Bounds on ground-state correlations in the attractive Hubbard model on a chain with triangles and two sites per cell at n = 1

Spin-½ electrons move on an infinite one-dimensional lattice with sites A and B in each cell. Each cell's bonds, with the far end's cell offset in brackets, are of three types:
  α: A–B
  β: A–B(1), B–A(1)
  γ: B–B(1)
Coordination numbers are 3 for A, and 5 for B.

  H = −Σ_bonds t T_ij + Σ_sites U d_i,

with T_ij = Σ_σ (c†_iσ c_jσ + h.c.), n_i = n_i↑ + n_i↓ and d_i = n_i↑ n_i↓. Here t = 1 and U = −4. There is n = 1 electron per site, and e is the ground-state energy per site. What can be proved about ⟨d(A0)⟩ and ⟨n(B0)⟩ and about other local means, in any ground state averaged over the translations and point symmetries of H? Sites are named by position, so B1 is site B of cell 1.

Bounds and proved ranges are rounded outwards (lower ends down, upper ends up). Percentages and ratios come from the printed numbers.

Averaging also over spin rotations changes none of the means bounded here. The state's expectation values (moments) have the given density, and obey four more kinds of constraint. Minimizing and maximizing a mean over all symmetric moments that do so is a semidefinite program, whose dual certifies the range.

Positivity: ⟨O†O⟩ ≥ 0 for every O on one bond, and for all linear combinations of the following. Operators are taken from windows: those of radius 0 and 1, counted in bonds, around the sites A0 B0 B1 hold 3 and 8 sites. The largest supplies c_i; b_i. That of radius 0 supplies S_i; {n_i, n_i²}; c_i c_i; c†_i c_j; c_i c_j; ñ_i c_j; S_i c_j; c†_i c_j c_j; S_i S_j; c†_i c_j c_k; S_i b_j; ñ_i ñ_j c_k. Here a pair i, j is a bond; a triple i, j, k is any three connected sites; ñ_i = n_i − 1; b_iσ = (2n_i,−σ − 1)c_iσ; S is the spin. Adjoints and all spin components are included. Positivity is also imposed for all O on the sites A0 B0 B1, A0 B0 A1, A0 B1 A2, B0 A1 B2, B0 B1 B2 and A0 B1 B2. These involve 541 moments and give e ≥ −3.0054.

Energy: a ground state lies below every trial state. Uncorrelated sites, filled at random so as to minimize just the on-site terms, have energy −2. A BCS state (on-site pair amplitudes up to 0.25) gives e ≤ −2.8179. Matrix-product states of bond dimension 16, 40 and 100 give e ≤ −2.9009, −2.9081 and −2.9097. So the moments' energy is held below −2.9097.

Stationarity: ⟨[H, O]⟩ = 0 for every number-conserving O. A search among O of low degree gave 22 independent equations with no new moments, raising the bound to −3.0039. Of six simple examples, the three most violated without stationarity follow. We write P_ij = c†_i↑ c†_i↓ c_j↓ c_j↑ + h.c., X_ij = Σ_σ (c†_iσ c_jσ + h.c.) n_i,−σ, Y_ij = Σ_σ (c†_iσ c_jσ + h.c.)(n_i,−σ − n_j,−σ)², S_ij = ½ c†_i σ c_j + h.c. (σ being the Pauli matrices) and R_kij = c†_k↑ c†_k↓ (c_i↓ c_j↑ + c_j↓ c_i↑) + h.c.
O = Σ_σ n_i,−σ c†_iσ c_jσ − h.c., with i = A1, j = B2, gives after merging equivalent terms
  4⟨d(A1)⟩ + ⟨X(A1,B1)⟩ + ⟨X(A1,A2)⟩ − ⟨n(A1) n(B2)⟩ + 4⟨S(A1)·S(B2)⟩ + 2⟨P(A1,B2)⟩ − 2⟨X(A1,B2)⟩ + 2⟨X(B2,A1)⟩ − 2⟨Y(A1,B2)⟩ + ⟨X(A1,A3)⟩ + ⟨X(A1,B3)⟩ − 0.5⟨n(A1) T(B1,B2)⟩ + 2⟨S(A1)·S(B1,B2)⟩ + ⟨R(A1,B1,B2)⟩ − 0.5⟨n(A1) T(B0,B2)⟩ + 2⟨S(A1)·S(B0,B2)⟩ + ⟨R(A1,B0,B2)⟩ = 0.
Without stationarity, the moments found at the lowest and highest ⟨d(A0)⟩ make it −0.52 and 1.05.
O = Σ_σ c†_iσ c_jσ − h.c., with i = B2, j = A1, gives after merging equivalent terms
  −2⟨n(A1)⟩ + 2⟨n(B1)⟩ − ⟨T(A1,B1)⟩ − ⟨T(A1,A2)⟩ + 4⟨X(A1,B2)⟩ − 4⟨X(B2,A1)⟩ + ⟨T(B1,B2)⟩ + ⟨T(B0,B2)⟩ − ⟨T(A1,A3)⟩ − ⟨T(A1,B3)⟩ = 0.
From the best trial state's unrounded means these terms are about −2.86202, 1.13798, −0.80121, 0.48799, 1.96612, −0.91544, 0.58697, 0.07581, 0.08665 and 0.23735, with sum 0.00020. Without stationarity, the moments found at the lowest and highest ⟨d(A0)⟩ make it 0.52 and −1.03.
O = Σ_σ n_i,−σ c†_iσ c_jσ − h.c., with i = A0, j = B0, gives after merging equivalent terms
  4⟨d(A0)⟩ − ⟨n(A0) n(B0)⟩ + 4⟨S(A0)·S(B0)⟩ + 2⟨P(A0,B0)⟩ − 2⟨X(A0,B0)⟩ + 2⟨X(B0,A0)⟩ − 2⟨Y(A0,B0)⟩ + 2⟨X(A0,A1)⟩ + 2⟨X(A0,B1)⟩ − ⟨n(A0) T(B0,B1)⟩ + 4⟨S(A0)·S(B0,B1)⟩ + 2⟨R(A0,B0,B1)⟩ = 0.
From the best trial state's unrounded means these terms are about 2.384, −0.669, −0.194, 0.486, −1.006, 0.480, −1.199, −0.680, 0.983, −0.625, −0.364 and 0.404, which cancel to three decimals. Without stationarity, the moments found at the lowest and highest ⟨d(A0)⟩ make it −0.27 and 0.98.

Stability: the state is a ground state of H − μN for some chemical potential μ, so ⟨O†[H − μN, O]⟩ ≥ 0. This is imposed for linear combinations of one-site operators from the window of radius 0. Since μ is unknown, they have to conserve N. For Hermitian O it is the sum rule ⟨[O, [H, O]]⟩ ≥ 0:
  O = d(A0) gives ⟨X(A0,B0)⟩ + 2⟨X(A0,B1)⟩ ≥ 0;
  O = n(A0) gives ⟨T(A0,B0)⟩ + 2⟨T(A0,B1)⟩ ≥ 0.

The table has the proved ranges as constraints are added, and then as some are weakened again.
constraints | ⟨d(A0)⟩ | ⟨n(B0)⟩ | seconds
single bonds and energy | 0.000 to 0.950 | 0.052 to 1.948 | 0.2
positivity and energy | 0.272 to 0.737 | 0.347 to 1.238 | 2
+ stationarity | 0.315 to 0.669 | 0.444 to 1.155 | 2
+ stability | 0.315 to 0.669 | 0.444 to 1.155 | 2
all four, with the mean-field ceiling −2.8179 | 0.208 to 0.714 | 0.366 to 1.365 | 2
no energy ceiling | 0.000 to 0.783 | 0.304 to 1.827 | 2
no energy ceiling and no stability | 0.000 to 0.791 | 0.298 to 1.827 | 2
For ⟨d(A0)⟩, stationarity narrows the range by 24%. With no ceiling it is 2.2 times as wide. For ⟨n(B0)⟩, stationarity narrows the range by 20%. With no ceiling it is 2.1 times as wide.

With all constraints, the proved ranges are these, beside uncertified values.
mean | bonds apart | proved range | best trial state | mean field
⟨n(B0)⟩ | 0 | 0.444 to 1.155 | 0.569 | 0.536
⟨n(A0)⟩ | 0 | 0.845 to 1.556 | 1.431 | 1.464
⟨d(A0)⟩ | 0 | 0.315 to 0.669 | 0.596 | 0.598
⟨d(B0)⟩ | 0 | 0.080 to 0.461 | 0.142 | 0.116
⟨T(A0,B0)⟩ | 1 | 0.260 to 1.053 | 0.801 | 0.774
⟨T(A0,B1)⟩ | 1 | 0.557 to 1.047 | 0.739 | 0.728
⟨T(B0,B1)⟩ | 1 | 0.319 to 0.886 | 0.587 | 0.551
⟨S(B0)·S(B1)⟩ | 1 | −0.112 to 0.012 | −0.029 | −0.028
⟨S(A0)·S(B0)⟩ | 1 | −0.092 to 0.004 | −0.048 | −0.058
⟨S(A0)·S(B1)⟩ | 1 | −0.103 to −0.017 | −0.041 | −0.050
⟨n(A0) n(B0)⟩ | 1 | 0.406 to 1.357 | 0.669 | 0.713
⟨n(A0) n(B1)⟩ | 1 | 0.377 to 1.187 | 0.697 | 0.719
⟨n(B0) n(B1)⟩ | 1 | 0.071 to 1.533 | 0.267 | 0.250
⟨P(B0,B1)⟩ | 1 | −0.282 to 0.453 | 0.119 | 0.126
⟨P(A0,B1)⟩ | 1 | −0.151 to 0.518 | 0.206 | 0.171
⟨P(A0,B0)⟩ | 1 | −0.209 to 0.527 | 0.243 | 0.180

The sign of the spin correlation is antiferromagnetic for ⟨S(A0)·S(B1)⟩, and left open for ⟨S(B0)·S(B1)⟩ and ⟨S(A0)·S(B0)⟩. The ranges exclude none of the mean-field values. The energy itself is known to 10% of the 0.9097 gained over the uncorrelated sites: −3.0039 ≤ e ≤ −2.9097.